Two-electron density-matrix bounds for the H₁₀²⁺ ring at 1.00 Å, (8e, 10o)

The 10 protons lie in order on a regular polygon with the side 1.00 Å. H is the Coulomb Hamiltonian of 8 electrons in the 10 natural orbitals of a ¹Ag CASSCF/cc-pVDZ solution. This finite model is defined by its integrals in double precision, and its lower bounds say nothing about the continuum.

Orbitals (D2h labels; main atomic weights):
1 (ag): σ; H1/H2/H5/H6/H7/H10 1s 59%, H3/H4/H8/H9 1s 38%
2 (b₁u): σ; H2/H5/H7/H10 1s 51%, H1/H6 1s 39%
3 (b₂u): σ; H3/H4/H8/H9 1s 72%, H2/H5/H7/H10 1s 26%
4 (ag): σ; H3/H4/H8/H9 1s 54%, H1/H6 1s 37%
5 (b₃g): σ; H2/H5/H7/H10 1s 68%, H3/H4/H8/H9 1s 31%
6 (b₁u): σ*; H3/H4/H8/H9 1s 75%, H1/H6 1s 23%
7 (b₂u): σ*; H2/H5/H7/H10 1s 70%, H3/H4/H8/H9 1s 25%
8 (b₃g): σ*; H3/H4/H8/H9 1s 64%, H2/H5/H7/H10 1s 29%
9 (ag): σ*; H2/H5/H7/H10 1s 50%, H1/H6 1s 39%
10 (b₁u): σ*; H2/H5/H7/H10 1s 46%, H1/H6 1s 33%

The determinant Φ with occupations |2222000000⟩ lies at −4.3356 hartree. E is H's lowest singlet eigenvalue, in millihartree (mEh) from there, and −E will be called the correlation energy. How closely does each positivity condition bound E, and what does it forbid?

Energy bounds are rounded outwards (lower ones down, upper ones up). The gaps and percentages that follow come from the printed numbers, and are rounded down where marked ≥.

⟨H⟩ is linear in the one- and two-electron density matrices (the moments), so its minimum under conditions that every state obeys is a lower bound, here certified in interval arithmetic. The minimizing moments are called the optimum. With annihilators a, occupations n = a†a and their total N, ⟨B†B⟩ ≥ 0 for any linear combination B of monomials aa (D), a†a† (Q) or a†a (G). For aaa (T1) or a†aa (T2), the three-electron terms cancel in ⟨B†B + BB†⟩ ≥ 0. The moments are spin-invariant, and obey the sum rules ⟨X(N − 8)⟩ = ⟨XS_z⟩ = 0 for X = 1 or a†a. So the 8 electrons form 10 singlet and 18 triplet pairs, and the 12 holes 21 and 45. The 719 distinct moments fill blocks of these sizes.
operators | Ag | B₃g | B₁u | B₂u
D, Q, spin 0 | 18 | 12 | 13 | 12
D, Q, spin 1 | 8 | 12 | 13 | 12
G, spin 0 | 26 | 24 | 26 | 24
G, spin 1 | 26 | 24 | 26 | 24
T1, spin 1/2 | 83 | 82 | 83 | 82
T1, spin 3/2 | 28 | 32 | 28 | 32
T2, spin 1/2 | 252 | 248 | 252 | 248
T2, spin 3/2 | 111 | 114 | 111 | 114

H couples Φ by V = 20 mEh to a function with occupations |2220200000⟩ that lies Δ = 9 above it, so those two alone reach about Δ/2 − √(V² + Δ²/4) = −16. Full CI (3,540 ¹Ag functions) gives a state Ψ with the leading weights |2222000000⟩ 0.538, |2220200000⟩ 0.323, |2211110000⟩ 0.035, |2121101000⟩ 0.032, |1221100100⟩ 0.013, |1212110000⟩ 0.0029 and occupations 1.958, 1.927, 1.927, 1.225, 0.780, 0.073, 0.065, 0.031, 0.008, 0.007. With such a weight, Φ may lie well above the Hartree–Fock determinant, which would make relative gaps look smaller. Another singlet lies only about 27 mEh higher, so an optimum may resemble a mixture of states more than Ψ. Ψ proves E ≤ −175.47 and is numerically exact, so a lower bound's gap to that is its own slack. Among cheaper upper bounds, CISD (92 functions) gives −152, CISDT (459 functions) gives −155.6 and CISDTQ (1,417 functions) gives −174.60.

In the ladder, Pauli caps each spin orbital at one electron. An eigenvalue is the least value of a condition's mean square over B with coefficients of norm 1, and the last column has those below −10⁻⁵ of the next two conditions, at each optimum.
conditions | E ≥ | gap | gap over −E | seconds | eigenvalues
D | −3467 | 3291.53 | 1876% | 0.3 | Q −1.9, G −6.8
D+Pauli | −3112 | 2936.53 | 1674% | 0.3 | Q −1.0, G −4.8
DQ | −1368 | 1192.53 | 680% | 0.3 | G −2.9, T1 −0.50
DG | −252.0 | 76.53 | 44% | 0.3 | Q −0.20, T1 −0.20
DQG | −231.2 | 55.73 | 32% | 0.4 | T1 −0.026, T2 −0.029
DQG+T1 | −208.3 | 32.83 | 19% | 1.1 | T2 −0.013
DQG+T2 | −180.92 | 5.45 | 3.1% | 8.9 | T1 −0.0021
DQG+T1+T2 | −180.78 | 5.31 | 3.0% | 10 | –

D alone lets orbital 1 [σ] hold 3.45 electrons, and Pauli closes 11% of the D gap.

The D+Pauli optimum violates Q, for example on orbitals 1, 3 [σ]. Take B₁ = a†₁↑a†₃↓ and B₂ = a†₁↓a†₃↑.
rounded mean of | Ψ | D+Pauli
B₁†B₁ = (1−n₁↑)(1−n₃↓) = 1 − n₁↑ − n₃↓ + n₁↑n₃↓ | 0.005 | −0.248
B₂†B₂ = (1−n₁↓)(1−n₃↑) = 1 − n₁↓ − n₃↑ + n₁↓n₃↑ | 0.005 | −0.248
B₁†B₂ = a₃↓a₁↑a†₁↓a†₃↑ = a†₁↓a†₃↑a₃↓a₁↑ | −0.004 | 0.752
The last column's −0.248 for B₁ is already impossible, and the cross term makes it worse. For B = B₁ − B₂, ⟨B†B⟩ = −0.248 − 0.248 − 2×0.752 = −2.000, against 0.018 in Ψ. In all, Q closes 59% of the D+Pauli gap. Imposing this 2×2 block alone gives E ≥ −3025, or 5.0% of the gain from Q. All of Q on these 2 orbitals gives E ≥ −2972, or 8.0% of that gain.

The DQ optimum violates G, for example on orbitals 1, 2 [σ]. Take B₁ = a†₂↓a₁↓ and B₂ = a†₁↑a₂↑.
rounded mean of | Ψ | DQ
B₁†B₁ = n₁↓(1−n₂↓) = n₁↓ − n₁↓n₂↓ | 0.036 | −0.439
B₂†B₂ = (1−n₁↑)n₂↑ = n₂↑ − n₁↑n₂↑ | 0.020 | −0.439
B₁†B₂ = a†₁↓a₂↓a†₁↑a₂↑ = a†₁↑a†₁↓a₂↓a₂↑ | 0.005 | −1.249
The last column's −0.439 for B₁ is already impossible, and the cross term makes it worse. For B = B₁ + B₂, ⟨B†B⟩ = −0.439 − 0.439 − 2×1.249 = −3.376, against 0.066 in Ψ. In all, G closes 95% of the DQ gap. Imposing this 2×2 block alone gives E ≥ −1361, or 0.6% of the gain from G. All of G on these 2 orbitals gives E ≥ −1361, or 0.6% of that gain.

The DG optimum violates Q, for example on orbitals 3, 4, 5 [σ]. Take B₁ = a†₅↑a†₅↓, B₂ = a†₄↑a†₄↓ and B₃ = a†₃↑a†₃↓.
rounded mean of | Ψ | DG
B₁†B₁ = (1−n₅↑)(1−n₅↓) = 1 − n₅↑ − n₅↓ + n₅↑n₅↓ | 0.563 | 0.388
B₂†B₂ = (1−n₄↑)(1−n₄↓) = 1 − n₄↑ − n₄↓ + n₄↑n₄↓ | 0.341 | 0.343
B₃†B₃ = (1−n₃↑)(1−n₃↓) = 1 − n₃↑ − n₃↓ + n₃↑n₃↓ | 0.009 | 0.048
B₁†B₂ = a₅↓a₅↑a†₄↑a†₄↓ = a†₄↑a†₄↓a₅↓a₅↑ | −0.430 | −0.270
B₁†B₃ = a₅↓a₅↑a†₃↑a†₃↓ = a†₃↑a†₃↓a₅↓a₅↑ | −0.020 | −0.122
B₂†B₃ = a₄↓a₄↑a†₃↑a†₃↓ = a†₃↑a†₃↓a₄↓a₄↑ | 0.015 | −0.109
For B = B₁ + B₂ + B₃, the last column gives ⟨B†B⟩ = 0.388 + 0.343 + 0.048 − 2×0.270 − 2×0.122 − 2×0.109 = −0.223, against 0.043 in Ψ. In all, Q closes 27% of the DG gap. Imposing this 3×3 block alone gives E ≥ −249.9, or 10% of the gain from Q. All of Q on these 3 orbitals gives E ≥ −249.9, or 10% of that gain.

The DQG optimum violates T1, for example on orbitals 2, 3, 4, 5 [σ] and 6 [σ*]. Take B₁ = a₆↑a₄↑a₂↑ and B₂ = a₆↑a₅↑a₃↑ (braces are anticommutators).
rounded mean of | Ψ | DQG
{B₁†, B₁} = n₂↑n₄↑n₆↑ + (1−n₂↑)(1−n₄↑)(1−n₆↑) = 1 − n₂↑ − n₄↑ − n₆↑ + n₂↑n₄↑ + n₂↑n₆↑ + n₄↑n₆↑ | 0.018 | 0.015
{B₂†, B₂} = n₃↑n₅↑n₆↑ + (1−n₃↑)(1−n₅↑)(1−n₆↑) | 0.007 | 0.004
{B₁†, B₂} = [n₆↑ + (1−n₆↑)]a†₂↑a†₄↑a₅↑a₃↑ = a†₂↑a†₄↑a₅↑a₃↑ | −0.003 | −0.017
In the last column the cross term's size exceeds the Cauchy–Schwarz limit √(0.015×0.004) = 0.008. For B = B₁ + B₂, ⟨B†B + BB†⟩ = 0.015 + 0.004 − 2×0.017 = −0.015, against 0.019 in Ψ. In all, T1 closes 41% of the DQG gap. Imposing this 2×2 block alone gives E ≥ −230.7, or 2.2% of the gain from T1. All of T1 on these 5 orbitals gives E ≥ −230.7, or 2.2% of that gain.

The DQG optimum violates T2, for example on orbitals 4, 5 [σ] and 6, 7 [σ*]. Take B₁ = a†₇↓a₆↑a₅↑, B₂ = a†₆↓a₇↑a₅↑ and B₃ = a†₇↓a₇↑a₄↑.
rounded mean of | Ψ | DQG
{B₁†, B₁} = n₅↑n₆↑(1−n₇↓) + (1−n₅↑)(1−n₆↑)n₇↓ = n₇↓ + n₅↑n₆↑ − n₅↑n₇↓ − n₆↑n₇↓ | 0.019 | 0.023
{B₂†, B₂} = n₅↑(1−n₆↓)n₇↑ + (1−n₅↑)n₆↓(1−n₇↑) | 0.020 | 0.017
{B₃†, B₃} = n₄↑n₇↑(1−n₇↓) + (1−n₄↑)(1−n₇↑)n₇↓ | 0.013 | 0.005
{B₁†, B₂} = −[n₅↑ + (1−n₅↑)]a†₆↑a†₆↓a₇↓a₇↑ = −a†₆↑a†₆↓a₇↓a₇↑ | −0.005 | −0.015
{B₁†, B₃} = [(1−n₇↓) + n₇↓]a†₅↑a†₆↑a₇↑a₄↑ = a†₅↑a†₆↑a₇↑a₄↑ | 0.001 | 0.012
{B₂†, B₃} = −[n₇↑ + (1−n₇↑)]a†₅↑a†₇↓a₆↓a₄↑ = −a†₅↑a†₇↓a₆↓a₄↑ | −0.001 | 0.011
For B = B₁ + B₂ − B₃, the last column gives ⟨B†B + BB†⟩ = 0.023 + 0.017 + 0.005 − 2×0.015 − 2×0.012 − 2×0.011 = −0.031, against 0.042 in Ψ. In all, T2 closes 90% of the DQG gap. Imposing this 3×3 block alone gives E ≥ −230.4, or 1.6% of the gain from T2. All of T2 on these 4 orbitals gives E ≥ −229.4, or 3.6% of that gain.

The DQG+T1 optimum violates T2, for example on orbitals 4, 5 [σ] and 6, 7 [σ*]. Take B₁ = a†₇↓a₆↑a₅↑, B₂ = a†₆↓a₇↑a₅↑, B₃ = a†₆↓a₆↑a₄↑ and B₄ = a†₇↓a₇↑a₄↑.
rounded mean of | Ψ | DQG+T1
{B₁†, B₁} = n₅↑n₆↑(1−n₇↓) + (1−n₅↑)(1−n₆↑)n₇↓ = n₇↓ + n₅↑n₆↑ − n₅↑n₇↓ − n₆↑n₇↓ | 0.01901 | 0.02763
{B₂†, B₂} = n₅↑(1−n₆↓)n₇↑ + (1−n₅↑)n₆↓(1−n₇↑) | 0.02012 | 0.02422
{B₃†, B₃} = n₄↑n₆↑(1−n₆↓) + (1−n₄↑)(1−n₆↑)n₆↓ | 0.01620 | 0.01348
{B₄†, B₄} = n₄↑n₇↑(1−n₇↓) + (1−n₄↑)(1−n₇↑)n₇↓ | 0.01315 | 0.00878
{B₁†, B₂} = −[n₅↑ + (1−n₅↑)]a†₆↑a†₆↓a₇↓a₇↑ = −a†₆↑a†₆↓a₇↓a₇↑ | −0.00495 | −0.01613
{B₁†, B₃} = −[n₆↑ + (1−n₆↑)]a†₅↑a†₆↓a₇↓a₄↑ = −a†₅↑a†₆↓a₇↓a₄↑ | 0.00175 | −0.00217
{B₁†, B₄} = [(1−n₇↓) + n₇↓]a†₅↑a†₆↑a₇↑a₄↑ = a†₅↑a†₆↑a₇↑a₄↑ | 0.00136 | 0.00782
{B₂†, B₃} = [(1−n₆↓) + n₆↓]a†₅↑a†₇↑a₆↑a₄↑ = a†₅↑a†₇↑a₆↑a₄↑ | −0.00205 | −0.00662
{B₂†, B₄} = −[n₇↑ + (1−n₇↑)]a†₅↑a†₇↓a₆↓a₄↑ = −a†₅↑a†₇↓a₆↓a₄↑ | −0.00144 | 0.00351
{B₃†, B₄} = [n₄↑ + (1−n₄↑)]a†₆↑a†₇↓a₇↑a₆↓ = a†₆↑a†₇↓a₇↑a₆↓ | −0.00046 | 0.00098
For B = 3B₁ + 3B₂ + 2B₃ − 4B₄, the last column gives ⟨B†B + BB†⟩ = 9×0.02763 + 9×0.02422 + 4×0.01348 + 16×0.00878 − 18×0.01613 − 12×0.00217 − 24×0.00782 − 12×0.00662 − 24×0.00351 − 16×0.00098 = −0.02237, against 0.54395 in Ψ. In all, T2 closes 84% of the DQG+T1 gap. Imposing this 4×4 block alone gains next to nothing. All of T2 on these 4 orbitals gains next to nothing.

The optima's moments, here and above, are uncertified. In this selection, n with no arrow counts both spins, and S is an orbital's spin.
rounded mean of | Ψ | DQG+T1+T2 | DQG+T1 | DQG | DQ
n₁ | 1.958 | 1.953 | 1.945 | 1.942 | 1.000
n₂ | 1.927 | 1.920 | 1.902 | 1.907 | 1.000
n₃ | 1.927 | 1.921 | 1.907 | 1.910 | 1.000
n₄ | 1.225 | 1.130 | 1.119 | 1.062 | 0.995
n₅ | 0.780 | 0.876 | 0.910 | 0.940 | 0.999
n₆ | 0.073 | 0.076 | 0.078 | 0.082 | 0.980
n₇ | 0.065 | 0.069 | 0.071 | 0.079 | 1.000
n₈ | 0.031 | 0.031 | 0.031 | 0.034 | 0.769
n₉ | 0.008 | 0.013 | 0.020 | 0.026 | 0.173
n₁₀ | 0.007 | 0.010 | 0.015 | 0.018 | 0.084
a†₅↑a†₅↓a₄↓a₄↑ | −0.430 | −0.403 | −0.162 | −0.222 | 1.245
a†₆↑a†₆↓a₃↓a₃↑ | −0.069 | −0.068 | −0.067 | −0.083 | 1.230
a†₇↑a†₇↓a₂↓a₂↑ | −0.065 | −0.064 | −0.068 | −0.076 | 1.250
S₅·S₆ | −0.021 | −0.023 | −0.013 | −0.018 | 0.083
S₄·S₅ | 0.020 | −0.027 | −0.076 | −0.109 | 0.087

So −180.78 ≤ E ≤ −175.47. CISD provably holds at least 152/231.2 ≥ 65.7% of the correlation energy by DQG, and 152/180.78 ≥ 84.0% by DQG+T1+T2.